Building a superpotential for a charge with two screening lengths, one function at a time

In the continuum in three dimensions, H = −½∇² + V(r) in atomic units, with V(r) = −(12e^(−r) + 2e^(−10r))/r. Bound the lowest level E with ℓ = 0 and with ℓ = 1 by factorizing H. Errors are relative to the binding energy.

Bounds are rounded outwards (lower ones down, upper ones up). Errors come from the printed numbers, unless stated otherwise; those marked "under" are worst cases, rounded up.

For ℓ = 0 and any φ(r), let A = d/dr − 1/r + φ. On reduced radial functions H = ½A†A + L, where L = V + ½(φ′ + 2φ/r − φ²), so E ≥ inf L (Barta), as A†A ≥ 0. If the solution of Au = 0 has a finite norm and energy, it gives the upper bound ⟨L⟩. Maximizing inf L is a convex problem. Of 27 candidate terms, each step adds the one that does best and can be rounded and proved in interval arithmetic, with near ties going to the shorter formula. A few of the others, picked by rank, are compared with it, using unrounded and uncertified optima. The tables give each step's bounds, L at a few radii, and the time to round and prove the lower bound. Errors are measured from the middle of the node count's interval.

1. Alone, 1/(0.5 + r) leaves an error of 14%. Using e^(−2r) instead would make it 1.2 times as large, and using a constant instead would make it 2.3 times as large. With φ = 8/(0.5 + r), L = 8/(r(0.5 + r)) − 36/(0.5 + r)² − 12e^(−r)/r − 2e^(−10r)/r ≥ −84.5, tightest at r ≈ 0.075. Here u = r (0.5 + r)⁻⁸.
2. Adding a constant removes 98% of the error. That gain would be 98% as large with r/(0.25 + r²), 90% with e^(−5r) and under 1% with 1/r. With φ = 1.2/(0.5 + r) + 11.6, L = 11.6/r − 67.28 + 1.2/(r(0.5 + r)) − 13.92/(0.5 + r) − 1.32/(0.5 + r)² − 12e^(−r)/r − 2e^(−10r)/r ≥ −74.09, tightest at r ≈ 0.11. Here u = r (0.5 + r)^(−1.2) exp(−11.6r).
3. Adding e^(−2r) removes 97% of the error. That gain would be 99.8% as large with r/√(0.25 + r²), 76% with r/(0.25 + r²) and 41% with 1/r. With φ = 2.674/(0.5 + r) + 11.37 − 2.718e^(−2r), L = 11.37/r − 64.63845 + 2.674/(r(0.5 + r)) − 30.40338/(0.5 + r) − 4.912138/(0.5 + r)² − 12e^(−r)/r − 2.718e^(−2r)/r + 33.62166e^(−2r) + 7.267932e^(−2r)/(0.5 + r) − 3.693762e^(−4r) − 2e^(−10r)/r ≥ −73.9119, tightest at r ≈ 0.088.
4. Adding r/(0.25 + r²) removes 97% of the error. That gain would be 99% as large with r e^(−4r²). With φ = 2.71/(0.5 + r) + 11.295 − 2.71489e^(−2r) + 0.033376r/(0.25 + r²), φ′ = −2.71/(0.5 + r)² + 5.42978e^(−2r) − 0.133504(1 + 2r)(2r − 1)/(1 + 4r²)² and L ≥ −73.90624, tightest at r ≈ 0.032, 0.11 and 0.26.

A validated node count gives −73.9060795 < E < −73.9060793.
step | lower | error | upper | error | L(0.01) | L(0.049) | L(0.099) | L(0.18) | L(0.3) | time
1 | −84.5 | 14% | −72.8 | 1.5% | 61.2 | −80.2 | −82.7 | −70.0 | −52.9 | 20 ms
2 | −74.09 | 0.25% | −73.90549 | 0.00080% | −73.38 | −73.86 | −74.08 | −73.88 | −73.04 | 60 ms
3 | −73.9119 | 0.0079% | −73.90607907 | under 6×10⁻⁷% | −73.8944 | −73.9076 | −73.9116 | −73.8997 | −73.8878 | 0.1 s
4 | −73.90624 | 0.00022% | −73.90607937 | under 2×10⁻⁷% | −73.90248 | −73.90614 | −73.90622 | −73.90610 | −73.90594 | 0.2 s

Refitting without one term multiplies the final unrounded error by 1600 (1/(0.5 + r)), 1700 (a constant), 320 (e^(−2r)) and 37 (r/(0.25 + r²)). At step 4 the dual optimum (uncertified), the lowest-energy distribution that these terms can't rule out, puts probabilities 0.2296, 0.6516 and 0.1188 at r ≈ 0.03156, 0.1117 and 0.2616. Its ⟨r⟩ ≈ 0.111 and ⟨V⟩ ≈ −166 compare with the true 0.111 and −166.

For ℓ = 1, L = V + ½(φ′ + 4φ/r − φ²).

1. Alone, 1/(1 + r) leaves an error of 18%. Using e^(−r) instead would make it 1.5 times as large, and using 1/√r instead would make it 3.1 times as large. With φ = 8/(1 + r), L = 16/(r(1 + r)) − 36/(1 + r)² − 12e^(−r)/r − 2e^(−10r)/r ≥ −10.27, tightest at r ≈ 0.32. Here u = r² (1 + r)⁻⁸.
2. Adding r/√(1 + r²) removes 86% of the error. That gain would be 88% as large with r/(1 + r²). With φ = 7/(1 + r) + 2.6r/√(1 + r²), L = 6.5/√(1 + r²) + 14/(r(1 + r)) − 3.38r²/(1 + r²) − 18.2r/((1 + r)√(1 + r²)) − 28/(1 + r)² − 1.3r²/(1 + r²)^(3/2) − 12e^(−r)/r − 2e^(−10r)/r ≥ −8.92, tightest at r ≈ 0.41. Here u = r² (1 + r)⁻⁷ exp(−2.6√(1 + r²)).
3. Adding r/√(0.01 + r²) removes 97% of the error. That gain would be 99% as large with 1/r. With φ = 7.05/(1 + r) + 3.105r/√(1 + r²) − 0.2822r/√(0.01 + r²), φ′ = −7.05/(1 + r)² + 3.105/(1 + r²)^(3/2) − 2.822/(1 + 100r²)^(3/2) and L ≥ −8.7004, tightest at r ≈ 0.31 and 0.75.

A validated node count gives −8.6928347 < E < −8.6928346.
step | lower | error | upper | error | L(0.09) | L(0.23) | L(0.4) | L(0.63) | L(1) | time
1 | −10.27 | 18% | −8.41 | 3.3% | 1.91 | −9.56 | −10.00 | −8.12 | −5.41 | 30 ms
2 | −8.92 | 2.6% | −8.6901 | 0.031% | −6.81 | −8.56 | −8.91 | −8.78 | −8.40 | 60 ms
3 | −8.7004 | 0.087% | −8.692812 | 0.00026% | −8.6841 | −8.6933 | −8.6959 | −8.6959 | −8.6644 | 0.2 s

At step 3 the dual optimum (uncertified), the lowest-energy distribution that these terms can't rule out, puts probabilities 0.052, 0.659 and 0.289 at r ≈ 0.105, 0.316 and 0.755. Its ⟨r⟩ ≈ 0.432 and ⟨V⟩ ≈ −26.3 compare with the true 0.429 and −26.3.

These factorizations alone put the excitation energy between 65.2056 and 65.2135.